Ising model on the cation lattice of the Th₃P₄ structure type, with J₁, W and h

The infinite cation lattice of the Th₃P₄ structure type has sites (1,0,−2), (−2,1,0), (2,3,0), (0,−2,1), (3,0,2), (0,2,3), repeated with periods (4,4,4), (4,−4,4) and (−4,4,4), with metric R² = x² + y² + z². Each site has a spin σ = ±1, and H = Σ J σᵢσⱼ + Σ W σᵢσⱼσₖ − Σ h σᵢ, counting each pair once, with couplings labelled by symmetry class. W acts on every image of the triangle (1,0,−2), (−2,1,0), (2,3,0) (4 per site).

class | R² | example | pairs per site
1 | 14 | (−2,1,0) to (0,−2,1) | 4

Bound the ground-state energy per site, E₀, for (J₁, W, h) = (3, −1, 2), (3, 1, 26) and (3, 1, 1).

With spatial averages M = ⟨σ⟩, C = ⟨σᵢσⱼ⟩ and T = ⟨σᵢσⱼσₖ⟩, the energy per site is E = 4J₁C₁ + 4WT − hM. An inequality that holds in every state of a small cluster can be averaged over all the cluster's symmetry images. That makes it a linear constraint on these moments in any configuration, periodic or not. Below, a, b, c, … are the values on a cluster's sites, in order, and brackets give the classes of their pairs. Each step adds a constraint that the last optimum violates, and minimizes E again. The steps were picked from a wider search, with the final certificate known.

For (3, −1, 2), E = −2M + 12C₁ − 4T. Term by term, E ≥ −18 at the moments (M, C₁, T) = (1, −1, 1).
On the pair a (−2,1,0), b (0,−2,1) [in class 1], L₁ = ⟨(1−a)(1−b)⟩ = 1 − 2M + C₁ ≥ 0. It was −2 at the last optimum; now linear programming gives E ≥ −16 at (0, −1, 1).
On the equilateral triangle a (1,0,−2), b (−2,1,0), c (0,−2,1) [all pairs in class 1], ⟨(a+b+c)²⟩ = 3 + 6C₁ ≥ 1, as the sum is odd, so L₂ = 1 + 3C₁ ≥ 0. It was −2; now E ≥ −26/3 at (1/3, −1/3, 1).
On (1,0,−2), (−2,1,0), (2,3,0) [ab in class 1; abc in T], ⟨(1−a)(1−b)(1−c) + (1+a)(1+b)(1−c)⟩ = 2 − 2M + 2C₁ − 2T, so L₃ = 1 − M + C₁ − T ≥ 0. It was −2/3; now E ≥ −22/3 at (−1/3, −1/3, 1).
On the tetrahedron a (1,0,−2), b (−1,4,−2), c (−2,1,0), d (2,3,0), add these lines, whose means follow the arrows:
  ac + ad + bc + bd → 4C₁
  −2(abc + abd + acd + bcd) → −8T
Over 2⁴ states the least sum is −4, so L₄ = 1 + C₁ − 2T ≥ 0. It was −4/3; now E ≥ −6 at (1/3, −1/3, 1/3).
The certificate is E + 6 = L₁ + 3L₂ + 2L₄, in which no term is negative. From above, a search of periodic cells suggests σ = −1 only where y ≡ 1 mod 2 (6-site cell). Per cell 16 of 24 pairs are antiparallel, which matches the optimum, so E₀ = −6.
Relative to the ordering energy (a uniformly random configuration’s energy minus this one’s), 6, the gap went 200%, 167%, 44%, 22%, 0, and dropping one constraint reopens it to 100% (L₂) or 22% (L₄). Dropping just L₁ costs nothing. For general couplings the multipliers are h/2 on L₁, (8J₁ + 4W − h)/6 on L₂ and −2W on L₄. Varying W alone, the proof holds for −11/2 ≤ W ≤ 0. Below −11/2 the structure is beaten by σ = +1 everywhere, with moments (1, 1, 1).

For (3, 1, 26), E = −26M + 12C₁ + 4T. With L₁ to L₄, E ≥ −18 at (1, 1, −1).
On the sites of L₃, ⟨(1−a)(1+b)(1−c) + (1+a)(1−b)(1−c)⟩ = 2 − 2M − 2C₁ + 2T, so L₅ = 1 − M − C₁ + T ≥ 0. It was −2; now E ≥ −50/3 at (1/3, −1/3, −1).
On the sites of L₄, add:
  ac + ad + bc + bd → 4C₁
  2(abc + abd + acd + bcd) → 8T
Over 2⁴ states the least sum is −4, so L₆ = 1 + C₁ + 2T ≥ 0. It was −4/3; now E ≥ −15 at (1/2, 0, −1/2).
On a (1,0,−2), b (4,−2,−1), c (−2,1,0), d (2,3,0), e (0,−2,1), f (3,0,2), g (0,2,3), add:
  −(b + e) − 2(c + d) − 3(a + f) − 5g → −17M
  2(dg + fg) + ce + cg − (ac + ae) → 4C₁
  eg − cd → 0, in a further class 2, with R² = 20
  2(ag + cf) − de − 3bd → 0, in a further class 3, with R² = 30
  3acd + 2abe + abf + aef + bef + ceg → 9T
Over 2⁷ states the least sum is −12, so L₇ = 12 − 17M + 4C₁ + 9T ≥ 0. It was −1; now E ≥ −44/3 at (4/9, −1/9, −4/9).
The certificate is E + 44/3 = (61/6)L₁ + (1/2)L₆ + (1/3)L₇. Take σ = −1 only at (4,2,−3), (−1,4,−2), (2,−5,0), (5,4,2), (0,2,3), (6,−1,4), with periods (8,8,0), (8,0,8), (0,8,8) (24-site cell). Per cell 48 of 96 pairs are antiparallel, and the moments are (1/2, 0, −1/3), so −44/3 ≤ E₀ ≤ −43/3. The gap, (1/2)·(1/3) + (1/3)·(1/2) = 1/3, comes from L₆ = 1/3 and L₇ = 1/2. The search did not close it.
Relative to the ordering energy, 43/3, the gap went 26%, 16%, 4.7%, 2.3%, and dropping one constraint widens it to 43% (L₁), 3.9% (L₆) or 4.7% (L₇). The simpler choice of σ = −1 only where y ≡ 1 mod 2 (6-site cell) has moments (1/3, −1/3, 1/3), so the certificate's nonzero terms are L₆ = 4/3 and L₇ = 8, and it lies (1/2)·(4/3) + (1/3)·8 = 10/3 above the lower bound.

For (3, 1, 1), E = −M + 12C₁ + 4T. With L₁ to L₇, E ≥ −17/3 at (1/3, −1/3, −1/3).
On a cluster of 17 sites, optimized weights (not listed), checked on all 2¹⁷ states, give L₈ = 10 − 3M + 18C₁ + 11T ≥ 0. It was −2/3; now E ≥ −49/9 at (1/9, −1/3, −1/3).
The certificate is E + 49/9 = (35/18)L₂ + (1/6)L₆ + (1/3)L₈. Take σ = −1 only where z ≡ 0, 2 mod 6 (18-site cell). Per cell 48 of 72 pairs are antiparallel, which matches the optimum, so E₀ = −49/9.
Relative to the ordering energy, 49/9, the gap went 4.1%, 0, and dropping one constraint reopens it to 47% (L₂), 1.9% (L₆) or 4.1% (L₈). As M = 1/9 + (25/18)L₂ + (11/6)L₆ − (1/3)L₈, any configuration within ε of E₀ has 1/9 − ε ≤ M ≤ 1/9 + 11ε.

The searches whose results were kept took 2 s.